Two unequal rooms joined by two doors

The hard box 0 < x < 20, 0 < y < 11 has a thin hard wall at x = 12, open for 0 < y < 2 and 5 < y < 10. Bound the lowest levels of the continuum −∇².

Bounds, including those on the lowest level's shift, are rounded outwards (lower ones down, upper ones up). Gaps, percentages and the shift come from the printed numbers.

Without the wall, the first levels are 521π²/48400 = 0.1062 and 221π²/12100 = 0.1803. With the doors shut, the first is 265π²/17424 = 0.1501. At energy E, the mode sin qy with q = mπ/11 has κ = √(q² − E), and with unit value at the wall and zero at both ends, its slope drops there by D = κ(coth 12κ + coth 8κ).

Weinstein's method lowers the levels by relaxing ψ = 0 on the wall to the single condition ∫gψ dy = 0. Take g = 2 on (2, 2.25), 3 on (2.25, 4.75), 12 on (4.75, 5), 6 on (10, 10.25) and 1 on (10.25, 11), so that G = ∫g sin qy dy = [2 cos(2q) + cos(9q/4) + 9 cos(19q/4) − 12 cos(5q) + 6 cos(10q) − 5 cos(41q/4) − cos(11q)]/q. At E = 0.139:

m | κ | D | G | G²/D ≤
1 | 0.239652i | −0.9669 | 9.864 | −100.6
2 | 0.43274 | 0.8664 | 6.896 | 54.9
3 | 0.7714 | 1.543 | 0.036 | 0.1
4 | 1.080 | 2.160 | −7.120 | 23.5
5 | 1.3785 | 2.757 | −0.233 | 0.1
6 | 1.6725 | 3.345 | −0.359 | 0.1
7 | 1.964 | 3.928 | 1.723 | 0.8
8 | 2.254 | 4.508 | −4.531 | 4.6
9 | 2.543 | 5.086 | 1.139 | 0.3
10 | 2.8316 | 5.663 | 1.818 | 0.6

The later terms add at most 10.7, for a total of at most −4.9. A negative total means that the constraint removes the one level below E, so λ₁ ≥ 0.139. From above, let ψ solve −∇²ψ = Eψ in each room. Across the doors it is piecewise linear, with 0 at the ends and 1 at 1, 1 at 1.5, 4 at 5.5, 6 at 7.5 and 3 at 9.5. Its transform is F = [sin(q) + 2 sin(3q/2) − 2 sin(2q) − 8 sin(5q) + 7 sin(11q/2) + 5/2 sin(15q/2) + 9/2 sin(19q/2) − 6 sin(10q)]/q². At E = 0.141:

m | κ | D | F | F²D ≤
1 | 0.243789i | −1.2076 | 17.1002 | −353.1
2 | 0.43043 | 0.8618 | −13.646 | 160.5
3 | 0.7701 | 1.540 | 1.514 | 3.6
4 | 1.079 | 2.158 | 6.587 | 93.7
5 | 1.3777 | 2.755 | −0.730 | 1.5
6 | 1.672 | 3.344 | 0.272 | 0.3
7 | 1.9636 | 3.927 | −0.788 | 2.5
8 | 2.2537 | 4.507 | 2.448 | 27.1
9 | 2.543 | 5.086 | 0.097 | 0.1
10 | 2.831 | 5.662 | −0.152 | 0.2

The later terms add at most 55.7, for a total of at most −7.9. This has the sign of ∫|∇ψ|² − Eψ², so λ₁ ≤ 0.141. With several functions of each kind the sums become matrices, whose negative eigenvalues count the levels. The first row below starts afresh, with a constant g on each piece of wall and a single hat function in each door, and later rows subdivide these, most finely near the wall's tips.

functions g, ψ | λ₁ | λ₂ | λ₃ | λ₄ | λ₁'s gap/shift | time
2, 2 | 0.1372 to 0.1433 | 0.202 to 0.215 | 0.315 to 0.328 | 0.3864 to 0.3898 | 61% | 0.1 s
9, 8 | 0.13973 to 0.14053 | 0.2068 to 0.2085 | 0.3205 to 0.3222 | 0.3876 to 0.3882 | 7.9% | 0.2 s
18, 17 | 0.13994 to 0.14012 | 0.2072 to 0.2077 | 0.3209 to 0.3213 | 0.3877 to 0.3879 | 1.8% | 0.2 s
37, 36 | 0.140009 to 0.140028 | 0.2074 to 0.2075 | 0.3210 to 0.3211 | 0.3878 to 0.3879 | 0.19% | 0.6 s

The shift of λ₁ from the shut room is 0.01007 to 0.01010, and the table divides by the first. That is 23% of what removing the wall would give, with 64% of it open.